Li₃⁷⁺ as an unsymmetric line: a lower bound from the local energy of a Jastrow function, built term by term from a shortlist

Two electrons move around these fixed nuclei, with positions (x, y, z) in bohr:
  1: charge 3 at (0, 0, 0.067)
  2: charge 3 at (0, 0, 0.567)
  3: charge 3 at (0, 0, −0.633)
E is the ground-state energy. In atomic units, without the constant repulsion between the nuclei, H = −∇²/2 + V, where ∇ acts on the coordinates of both electrons, u is the distance between them, and V is 1/u plus the sum over electrons and nuclei of −(charge)/(distance). Write Δ for ∇².
A variational calculation with many Gaussians gives −27.576, a little above E (computed). The task is to prove a lower bound without a basis set.

Terms that are alike share a coefficient, and are written as sums:
  Σ is over all the nuclei
  Σ_A is over nucleus 1
  Σ_B is over nucleus 2
  Σ_C is over nucleus 3
  Σ_K is over the pair (1, 2), 0.50 apart
  Σ_L is over the pair (1, 3), 0.70 apart
Inside a sum, a is an electron's distance from the first nucleus and b from the second. So |∇a| = 1 and Δa = 2/a, and c = ∇a·∇b is the cosine of the angle between the directions to the two nuclei. Also r² = x² + y² + z². A term for one electron stands for its sum over both.
Terms for both electrons depend on u and, inside a sum, on the electrons' distances a₁ and a₂ from the nucleus, on Hylleraas's coordinates s = a₁ + a₂ and t = a₁ − a₂, and on the scalar product h of their positions measured from it. In those terms p = a₁a₂, and c is instead h/p, the cosine of the angle between the electrons. Then
  |∇s|² = 2, |∇t|² = 2, |∇u|² = 2, |∇h|² = (s² + t²)/2, ∇s·∇t = 0, ∇s·∇u = s(1 − c)/u, ∇s·∇h = sc, ∇t·∇u = t(1 + c)/u, ∇t·∇h = −tc, ∇u·∇h = −u, Δs = 2s/p, Δt = −2t/p, Δu = 4/u, Δh = 0.

The local energy of φ = exp(−S) is
  W = Hφ/φ = V + ΔS/2 − |∇S|²/2.
For any state ψ, integration by parts gives ⟨ψ|H − W|ψ⟩ = ∫|∇ψ − ψ∇φ/φ|²/2 ≥ 0, so E ≥ inf W (Barta's inequality). Here S must be finite inside the region. It may have cusps, but no kink across a surface, which would add a delta function to W. W is concave in the coefficients of S, so optimizing them is a convex problem with one constraint for each configuration, and only a few constraints are active. Adding a multiple of f to S changes W at the rate Δf/2 − ∇S·∇f. It can raise the best bound by at most its coefficient times the sum of these rates, weighted by the active constraints' Lagrange multipliers. Limits are for ε → 0⁺. Where W diverges, the constraint is that its leading coefficient is not negative, and the rates are those of that coefficient. The rates use the printed coefficients. Multipliers and optimized values are only computed. The multipliers add up to 1, apart from those where W diverges, and negligible ones are left out. “Proved” means that W ≥ the bound was verified for all configurations by interval arithmetic on boxes, with 1/r as a coordinate far away, and with each pole bounded through its coefficient. In six dimensions that is costly, so only the last S is proved. To keep it affordable, the optimization holds the coefficient of each pole at a nucleus above 0.036, and that of 1/u above 0.15. The proved bound is rounded down, and the gaps and the final percentage come from the printed energies.

Start with S = α Σ_A(a) + β Σ_B(a) + γ Σ_C(a), a product of orbitals on all the nuclei. W's poles at the nuclei must not be negative, so α ≥ 3, β ≥ 3 and γ ≥ 3. But far away all the ∇a are parallel, so |∇S|² tends to at least 162, and the best bound is only −81. S needs each cusp only near its own nucleus.

The first new term comes from a scan of logarithms and reciprocals of sums over the nuclei, with constants sized from the charges and the variational calculation. Every candidate in turn is added, with all the coefficients roughly optimized, and one is picked by how much of the gap to the computed E it closes, with a penalty for its length. The other candidates shown are sampled afterwards, favouring those that gain, but leaving out any that beat it or nearly tie.

Round 1. About 80 candidates are tried for a term δf, including these:
  f = ln(Σ_A(exp(−6a)) + 0.7 Σ_B(exp(−6a)) + Σ_C(exp(−6a))).
  f = ln(1.5 Σ_A(exp(−3a)) + Σ_B(exp(−3a)) + Σ_C(exp(−3a))).
  f = ln(Σ(exp(−4a))), for which, with m for the sum, ∇m = Σ((−4 exp(−4a))∇a), Δm = Σ((16 − 8/a) exp(−4a)) and Δf = Δm/m − |∇m|²/m².
With all the coefficients optimized again:
  f | best δ | bound
  ln(Σ_A(exp(−6a)) + 0.7 Σ_B(exp(−6a)) + Σ_C(exp(−6a))) | −0.42 | −31.5
  ln(1.5 Σ_A(exp(−3a)) + Σ_B(exp(−3a)) + Σ_C(exp(−3a))) | −1.1 | −28.9
  ln(Σ(exp(−4a))) | −0.71 | −29.5
Keep ln(1.5 Σ_A(exp(−3a)) + Σ_B(exp(−3a)) + Σ_C(exp(−3a))), so that S = α Σ_A(a) + β Σ_B(a) + γ Σ_C(a) + δ ln(1.5 Σ_A(exp(−3a)) + Σ_B(exp(−3a)) + Σ_C(exp(−3a))).
Refined further, the optimum has δ ≈ −1.13, γ ≈ 0.391, β ≈ 0.62 and α ≈ 0.284, and before rounding gives inf W ≈ −28.93 (computed), which leaves a gap of 1.4 to the computed E.
At the optimum, the active constraints are:
  (1) electron 1 at (−0.261, 0, 0.422), 0.30 from nucleus 2; electron 2 at (0.304, 0, −0.086), 0.34 from nucleus 1; u ≈ 0.76: multiplier 0.82
  (2) electron 1 at (−0.04, 0, 0.72), 0.16 from nucleus 2; electron 2 at (0.2, 0, −0.09), 0.25 from nucleus 1; u ≈ 0.84: multiplier 0.18
  (3) electron 1 at (ε, 0, 0.067), on nucleus 1; electron 2 at (0.5, 0, −3.2), 2.6 from nucleus 3; u ≈ 3.3: εW → α − 2.44δ − 3 (to three digits), multiplier 1.2

Later terms often gain nothing until others are there, so a larger search, which is not shown, first makes a shortlist. From about 240 simple terms, sized in the same way, it adds many to S, picking each to reduce the mean square of W's shortfall below a goal near the computed E. It then drops the least useful of them until nine are left, and repeats the adding and dropping twice more.
The later rounds go back to the S of round 1, and only decide in what order to add these terms, and when to stop. Each optimizes roughly with every unused one, then fully with the three that look best, and keeps the best of those. Their pairs are tried too, and the best pair is kept instead if it does clearly better and none of the three gains much alone. Only then are the pairs shown, without near-ties. A few other terms are drawn at random for comparison. They are never kept, and are left out if they nearly tie with the best of the three, or beat it.

Round 2. The shortlist has nine candidates for a term ηf, and these look best:
  f = Σ_B(ln(2 + s + u)), Δf = Σ_B(4/(u(2 + s + u)) + 2s/(p(2 + s + u)) − 4/(2 + s + u)² − 2s(1 − c)/(u(2 + s + u)²)).
  f = Σ_C(1/(0.1 + a²)), Δf = Σ_C(8a²/(0.1 + a²)³ − 6/(0.1 + a²)²).
  f = Σ_K(ln(0.3 + ab)), Δf = Σ_K(2a/(b(0.3 + ab)) + 2b/(a(0.3 + ab)) + 2c/(0.3 + ab) − a²/(0.3 + ab)² − b²/(0.3 + ab)² − 2abc/(0.3 + ab)²).
Others, for comparison:
  f = Σ(u/(0.3 + s)²), Δf = Σ(4/(u(0.3 + s)²) − 4s(1 − c)/(u(0.3 + s)³) − 4su/(p(0.3 + s)³) + 12u/(0.3 + s)⁴).
  f = Σ(u/(2 + s)²), Δf = Σ(4/(u(2 + s)²) − 4s(1 − c)/(u(2 + s)³) − 4su/(p(2 + s)³) + 12u/(2 + s)⁴).
With all the coefficients optimized again:
  f | rates at (1), (2), (3) | weighted sum | best η | bound
  Σ_B(ln(2 + s + u)) | −1.2, −1.4, 0 | −1.2 | −0.45 | −28.52
  Σ_C(1/(0.1 + a²)) | 6.0, −0.096, 0 | 4.9 | 0.0083 | −28.90
  Σ_K(ln(0.3 + ab)) | −1.5, 2.3, 1.7 | 1.2 | 0.065 | −28.87
  Σ(u/(0.3 + s)²) | −4.2, −5.2, −0.14 | −4.5 | −0.035 | −28.79
  Σ(u/(2 + s)²) | −1.2, −1.4, −0.044 | −1.3 | −0.29 | −28.60
Keep Σ_B(ln(2 + s + u)), so that S = α Σ_A(a) + β Σ_B(a) + γ Σ_C(a) + δ ln(1.5 Σ_A(exp(−3a)) + Σ_B(exp(−3a)) + Σ_C(exp(−3a))) + η Σ_B(ln(2 + s + u)).
Refined further, the optimum has η ≈ −0.452, δ ≈ −1.12, γ ≈ 0.428, β ≈ 0.792 and α ≈ 0.302, and before rounding gives inf W ≈ −28.52 (computed), which leaves a gap of 0.94.
At the optimum, the active constraints are:
  (1) electron 1 at (0.23, 0, 0.48), 0.25 from nucleus 2; electron 2 at (0.33, 0, −0.17), 0.41 from nucleus 1; u ≈ 0.66: multiplier 0.9
  (2) electron 1 at (0.03, 0, −0.93), 0.30 from nucleus 3; electron 2 at (0.26, 0, 0.35), 0.34 from nucleus 2; u ≈ 1.3: multiplier 0.1
  (3) electron 1 at (ε, 0, 0.067), on nucleus 1; electron 2 at (0.5, 0, −3.2), 2.6 from nucleus 3; u ≈ 3.3: εW → α − 2.44δ − 3 (to three digits), multiplier 1.4
  (4) electron 1 at (ε², 0, 0.567), on nucleus 2; electron 2 at (ε, 0, 0.567 − 0.1ε), on nucleus 2; u → 0: ε²W → β − 2.2δ + 0.5η − 3 (to three digits), multiplier 0.11

Round 3. The shortlist has eight candidates for a term ζf, and these look best:
  f = Σ_K(ln(0.3 + ab)).
  f = Σ_C(1/(0.1 + a²)).
  f = Σ_B(t²u/(0.5 + s)³), Δf = Σ_B(4t²(2 + c)/(u(0.5 + s)³) + 4u/(0.5 + s)³ − 4t²u/(p(0.5 + s)³) + 6st²(c − 1)/(u(0.5 + s)⁴) − 6st²u/(p(0.5 + s)⁴) + 24t²u/(0.5 + s)⁵).
Another, for comparison:
  f = Σ_B(ln(0.5 + s)), Δf = Σ_B(2s/(p(0.5 + s)) − 2/(0.5 + s)²).
With all the coefficients optimized again:
  f | rates at (1), (2), (3), (4) | weighted sum | best ζ | bound
  Σ_K(ln(0.3 + ab)) | −1.4, −5.5, 1.7, 1.7 | 0.76 | 0.055 | −28.50
  Σ_C(1/(0.1 + a²)) | 7.8, 50, 0, 0 | 12 | 0.011 | −28.46
  Σ_B(t²u/(0.5 + s)³) | 0.55, −0.39, 0, 0 | 0.46 | 0.13 | −28.48
  Σ_B(ln(0.5 + s)) | −0.29, −1.5, 0, 2.0 | −0.19 | no gain (meaning under about 1% of what is left to gain)
Some pairs, as ζf + κg:
  f | g | best ζ, κ | bound
  Σ_B(t²u/(0.5 + s)³) | Σ_K(ln(0.3 + ab)) | 0.17, 0.048 | −28.46
  Σ_C(1/(0.1 + a²)) | Σ_B(t²u/(0.5 + s)³) | 0.011, 0.17 | −28.38
  Σ_C(1/(0.1 + a²)) | Σ_K(ln(0.3 + ab)) | 0.0083, 0.029 | −28.45
Keep Σ_C(1/(0.1 + a²)) and Σ_B(t²u/(0.5 + s)³), so that S = α Σ_A(a) + β Σ_B(a) + γ Σ_C(a) + δ ln(1.5 Σ_A(exp(−3a)) + Σ_B(exp(−3a)) + Σ_C(exp(−3a))) + η Σ_B(ln(2 + s + u)) + ζ Σ_C(1/(0.1 + a²)) + κ Σ_B(t²u/(0.5 + s)³).
Refined further, the optimum has κ ≈ 0.172, ζ ≈ 0.0103, η ≈ −0.468, δ ≈ −1.16, γ ≈ 0.477, β ≈ 0.795 and α ≈ 0.198, and before rounding gives inf W ≈ −28.38 (computed), which leaves a gap of 0.80.
At the optimum, the active constraints are:
  (1) electron 1 at (0.25, 0, 0.46), 0.27 from nucleus 2; electron 2 at (0.26, 0, −0.17), 0.35 from nucleus 1; u ≈ 0.63: multiplier 0.7
  (2) electron 1 at (0.18, 0, 0.15), 0.20 from nucleus 1; electron 2 at (0.53, 0, 0.71), 0.55 from nucleus 2; u ≈ 0.66: multiplier 0.25
  (3) electron 1 at (0.01, 0, −0.77), 0.14 from nucleus 3; electron 2 at (0.21, 0, 0.36), 0.29 from nucleus 2; u ≈ 1.1: multiplier 0.05
  (4) electron 1 at (ε, 0, 0.067), on nucleus 1; electron 2 at (0.5, 0, −3.2), 2.6 from nucleus 3; u ≈ 3.3: εW → α − 2.44δ − 3 (to three digits), multiplier 0.95
  (5) electron 1 at (ε, 0, 0.567), on nucleus 2; electron 2 at (0.74, 0, 0.18), 0.75 from nucleus 1; u ≈ 0.84: εW → β − 2.2δ + 0.272η − 1.14κ − 3 (to three digits), multiplier 0.37

Round 4. The shortlist has six candidates for a term νf, and these look best:
  f = Σ(t²/((0.5 + s)(0.5 + u))).
  f = Σ_B(t²/((0.5 + s)²(0.5 + u))).
  f = ln(Σ_A(exp(−6a)) + Σ_B(exp(−6a)) + 2 Σ_C(exp(−6a))).
Others, for comparison:
  f = Σ_B(t²/(0.3 + s + u)²), Δf = Σ_B(4/(0.3 + s + u)² − 4t²/(p(0.3 + s + u)²) − 8t²(2 + c)/(u(0.3 + s + u)³) − 4st²/(p(0.3 + s + u)³) + 12st²(1 − c)/(u(0.3 + s + u)⁴) + 24t²/(0.3 + s + u)⁴).
  f = Σ(t²/(2 + s + u)), Δf = Σ(4/(2 + s + u) − 4t²/(p(2 + s + u)) − 4t²(2 + c)/(u(2 + s + u)²) − 2st²/(p(2 + s + u)²) + 4st²(1 − c)/(u(2 + s + u)³) + 8t²/(2 + s + u)³).
With all the coefficients optimized again:
  f | rates at (1), (2), (3), (4), (5) | weighted sum | best ν | bound
  Σ(t²/((0.5 + s)(0.5 + u))) | −0.21, −3.2, −2.4, −0.65, −1.2 | −2.1 | −0.035 | −28.35
  Σ_B(t²/((0.5 + s)²(0.5 + u))) | −0.092, 0.49, −0.65, 0, −1.1 | −0.38 | no gain
  ln(Σ_A(exp(−6a)) + Σ_B(exp(−6a)) + 2 Σ_C(exp(−6a))) | 9.23, 11.2, −13.7, −5.56, −5.71 | 1.2 | 0.020 | −28.36
  Σ_B(t²/(0.3 + s + u)²) | −0.17, 0.33, −0.66, 0, −0.61 | −0.30 | no gain
  Σ(t²/(2 + s + u)) | 0.081, −1.3, −2.8, −0.92, −0.51 | −1.5 | −0.069 | −28.36
Keep Σ(t²/((0.5 + s)(0.5 + u))), so that S = α Σ_A(a) + β Σ_B(a) + γ Σ_C(a) + δ ln(1.5 Σ_A(exp(−3a)) + Σ_B(exp(−3a)) + Σ_C(exp(−3a))) + η Σ_B(ln(2 + s + u)) + ζ Σ_C(1/(0.1 + a²)) + κ Σ_B(t²u/(0.5 + s)³) + ν Σ(t²/((0.5 + s)(0.5 + u))).
Refined further, the optimum has ν ≈ −0.0359, κ ≈ 0.243, ζ ≈ 0.0153, η ≈ −0.561, δ ≈ −1.19, γ ≈ 0.488, β ≈ 0.811 and α ≈ 0.145, and before rounding gives inf W ≈ −28.35 (computed), which leaves a gap of 0.77.
At the optimum, the active constraints are:
  (1) electron 1 at (0.139, 0.223, 0.417), 0.30 from nucleus 2; electron 2 at (0.328, 0, −0.12), 0.38 from nucleus 1; u ≈ 0.61: multiplier 0.71
  (2) electron 1 at (0.21, 0, 0.13), 0.22 from nucleus 1; electron 2 at (0.39, 0, 0.59), 0.39 from nucleus 2; u ≈ 0.49: multiplier 0.22
  (3) electron 1 at (0.01, 0, −0.76), 0.13 from nucleus 3; electron 2 at (0.22, 0, 0.37), 0.30 from nucleus 2; u ≈ 1.1: multiplier 0.07
  (4) electron 1 at (ε, 0, 0.067), on nucleus 1; electron 2 at (1/ε, 0, −0.1/ε), far away: εW → α − 2.44δ − 3 (to three digits), multiplier 1.1
  (5) electron 1 at (ε, 0, 0.567), on nucleus 2; electron 2 at (0.71, 0, −0.04), 0.72 from nucleus 1; u ≈ 0.93: εW → β − 2.2δ + 0.259η − 1.17κ − 1.2ν − 3 (to three digits), multiplier 0.36

Round 5. The shortlist has five candidates for a term τf, and these look best:
  f = Σ_A(t²/(0.5 + s)²), Δf = Σ_A(4/(0.5 + s)² − 4t²/(p(0.5 + s)²) − 4st²/(p(0.5 + s)³) + 12t²/(0.5 + s)⁴).
  f = Σ_K(ln(0.3 + ab)).
  f = Σ_L(a/(1 + b)), Δf = Σ_L(2/(a(1 + b)) − 2a/(b(1 + b)²) − 2c/(1 + b)² + 2a/(1 + b)³).
Others, for comparison:
  f = Σ_A(t²/(2 + s + u)), Δf = Σ_A(4/(2 + s + u) − 4t²/(p(2 + s + u)) − 4t²(2 + c)/(u(2 + s + u)²) − 2st²/(p(2 + s + u)²) + 4st²(1 − c)/(u(2 + s + u)³) + 8t²/(2 + s + u)³).
  f = ln(Σ(1/(0.5 + a))), for which, with m for the sum, ∇m = Σ((−1/(0.5 + a)²)∇a), Δm = Σ(2/(0.5 + a)³ − 2/(a(0.5 + a)²)) and Δf = Δm/m − |∇m|²/m².
With all the coefficients optimized again:
  f | rates at (1), (2), (3), (4), (5) | weighted sum | best τ | bound
  Σ_A(t²/(0.5 + s)²) | 1.2, 0.0091, −0.084, 0, 0 | 0.85 | 0.066 | −28.31
  Σ_K(ln(0.3 + ab)) | −1.9, −2.0, −4.9, 1.7, 1.7 | 0.35 | 0.063 | −28.33
  Σ_L(a/(1 + b)) | −0.75, −0.28, −5.3, 0.59, 0 | −0.32 | −0.088 | −28.33
  Σ_A(t²/(2 + s + u)) | 0.60, −0.38, −0.23, −1.2, 0 | −0.99 | no gain
  ln(Σ(1/(0.5 + a))) | 1.69, 2.08, −0.930, −1.04, −1.11 | 0.049 | no gain
Some pairs, as τf + ξg:
  f | g | best τ, ξ | bound
  Σ_A(t²/(0.5 + s)²) | Σ_L(a/(1 + b)) | 0.085, −0.18 | −28.27
  Σ_L(a/(1 + b)) | Σ_K(ln(0.3 + ab)) | −0.41, 0.15 | −28.20
  Σ_A(t²/(0.5 + s)²) | Σ_K(ln(0.3 + ab)) | 0.078, 0.050 | −28.29
Keep Σ_L(a/(1 + b)) and Σ_K(ln(0.3 + ab)), so that S = α Σ_A(a) + β Σ_B(a) + γ Σ_C(a) + δ ln(1.5 Σ_A(exp(−3a)) + Σ_B(exp(−3a)) + Σ_C(exp(−3a))) + η Σ_B(ln(2 + s + u)) + ζ Σ_C(1/(0.1 + a²)) + κ Σ_B(t²u/(0.5 + s)³) + ν Σ(t²/((0.5 + s)(0.5 + u))) + τ Σ_L(a/(1 + b)) + ξ Σ_K(ln(0.3 + ab)).
Refined further, the optimum has ξ ≈ 0.154, τ ≈ −0.407, ν ≈ −0.0941, κ ≈ 0.277, ζ ≈ 0.00982, η ≈ −0.661, δ ≈ −1.06, γ ≈ 0.422, β ≈ 0.822 and α ≈ 0.429, and before rounding gives inf W ≈ −28.2 (computed), which leaves a gap of 0.62.
At the optimum, the active constraints with the largest multipliers, apart from those where W diverges, are:
  (1) electron 1 at (0.31, 0, −0.08), 0.34 from nucleus 1; electron 2 at (0.35, 0, 0.55), 0.35 from nucleus 2; u ≈ 0.63: multiplier 0.61
  (2) electron 1 at (−0.13, 0, 0.36), 0.24 from nucleus 2; electron 2 at (0.15, 0, −0.19), 0.30 from nucleus 1; u ≈ 0.62: multiplier 0.24
  (3) electron 1 at (0.02, 0, 0.21), 0.14 from nucleus 1; electron 2 at (0.16, 0, 0.44), 0.20 from nucleus 2; u ≈ 0.27: multiplier 0.07
  (4) electron 1 at (0, 0, −0.79), 0.16 from nucleus 3; electron 2 at (0, 0, 0.79), 0.22 from nucleus 2; u ≈ 1.6: multiplier 0.05

Round 6. The shortlist has three candidates for a term θf:
  f = Σ_B(t²/((0.5 + s)²(0.5 + u))).
  f = Σ_A(t²/(0.5 + s)²).
  f = ln(Σ_A(exp(−6a)) + Σ_B(exp(−6a)) + 2 Σ_C(exp(−6a))).
Others, for comparison:
  f = Σ_B(t²/((1 + s)²(1 + u))), Δf = Σ_B(4/((1 + s)²(1 + u)) − 4t²/(p(1 + s)²(1 + u)) − 4t²(2 + c)/(u(1 + s)²(1 + u)²) + 4t²/((1 + s)²(1 + u)³) − 4st²/(p(1 + s)³(1 + u)) + 4st²(1 − c)/(u(1 + s)³(1 + u)²) + 12t²/((1 + s)⁴(1 + u))).
  f = Σ_B(h/(0.3 + s)²), Δf = Σ_B(−4hs/(p(0.3 + s)³) − 4sc/(0.3 + s)³ + 12h/(0.3 + s)⁴).
  f = Σ(u²/(2 + s)²), Δf = Σ(12/(2 + s)² − 8s(1 − c)/(2 + s)³ − 4su²/(p(2 + s)³) + 12u²/(2 + s)⁴).
  f = Σ_K((a − b)²/(a + b)²), Δf = Σ_K(4(a − b)/(a(a + b)²) − 4(a − b)/(b(a + b)²) + 4(1 − c)/(a + b)² − 4(a − b)²/(a(a + b)³) − 4(a − b)²/(b(a + b)³) + 12(1 + c)(a − b)²/(a + b)⁴).
With all the coefficients optimized again:
  f | best θ | bound
  Σ_B(t²/((0.5 + s)²(0.5 + u))) | no gain
  Σ_A(t²/(0.5 + s)²) | 0.10 | −28.15
  ln(Σ_A(exp(−6a)) + Σ_B(exp(−6a)) + 2 Σ_C(exp(−6a))) | 0.031 | −28.16
  Σ_B(t²/((1 + s)²(1 + u))) | no gain
  Σ_B(h/(0.3 + s)²) | −0.16 | −28.16
  Σ(u²/(2 + s)²) | no gain
  Σ_K((a − b)²/(a + b)²) | −0.0023 | −28.20
Some pairs, as θf + ωg:
  f | g | best θ, ω | bound
  Σ_A(t²/(0.5 + s)²) | Σ_B(t²/((0.5 + s)²(0.5 + u))) | 0.12, 0.071 | −28.123
  Σ_A(t²/(0.5 + s)²) | ln(Σ_A(exp(−6a)) + Σ_B(exp(−6a)) + 2 Σ_C(exp(−6a))) | 0.11, 0.021 | −28.115
  ln(Σ_A(exp(−6a)) + Σ_B(exp(−6a)) + 2 Σ_C(exp(−6a))) | Σ_B(t²/((0.5 + s)²(0.5 + u))) | 0.030, 0.0051 | −28.164
Keep Σ_A(t²/(0.5 + s)²) and ln(Σ_A(exp(−6a)) + Σ_B(exp(−6a)) + 2 Σ_C(exp(−6a))), so that S = α Σ_A(a) + β Σ_B(a) + γ Σ_C(a) + δ ln(1.5 Σ_A(exp(−3a)) + Σ_B(exp(−3a)) + Σ_C(exp(−3a))) + η Σ_B(ln(2 + s + u)) + ζ Σ_C(1/(0.1 + a²)) + κ Σ_B(t²u/(0.5 + s)³) + ν Σ(t²/((0.5 + s)(0.5 + u))) + τ Σ_L(a/(1 + b)) + ξ Σ_K(ln(0.3 + ab)) + θ Σ_A(t²/(0.5 + s)²) + ω ln(Σ_A(exp(−6a)) + Σ_B(exp(−6a)) + 2 Σ_C(exp(−6a))).
Refined further, the optimum has ω ≈ 0.0225, θ ≈ 0.115, ξ ≈ 0.158, τ ≈ −0.505, ν ≈ −0.143, κ ≈ 0.32, ζ ≈ 0.0115, η ≈ −0.588, δ ≈ −1.13, γ ≈ 0.366, β ≈ 0.762 and α ≈ 0.44, and before rounding gives inf W ≈ −28.12 (computed), which leaves a gap of 0.54.
The search went on, but no later round gained much, so the rest of the shortlist is left unused.

With the coefficients rounded one at a time, optimizing the rest again, and with room left for the interval arithmetic,
  S = 0.464 Σ_A(a) + 0.76 Σ_B(a) + 0.36 Σ_C(a) − 1.12 ln(1.5 Σ_A(exp(−3a)) + Σ_B(exp(−3a)) + Σ_C(exp(−3a))) − 0.6 Σ_B(ln(2 + s + u)) + 0.01 Σ_C(1/(0.1 + a²)) + 0.3 Σ_B(t²u/(0.5 + s)³) − 0.14 Σ(t²/((0.5 + s)(0.5 + u))) − 0.5 Σ_L(a/(1 + b)) + 0.16 Σ_K(ln(0.3 + ab)) + 0.1 Σ_A(t²/(0.5 + s)²) + 0.02 ln(Σ_A(exp(−6a)) + Σ_B(exp(−6a)) + 2 Σ_C(exp(−6a)))
is proved to give E ≥ −28.17. Without the electrons' repulsion the energy would be −29.64 (computed), so the bound recovers about 71% of what the repulsion adds.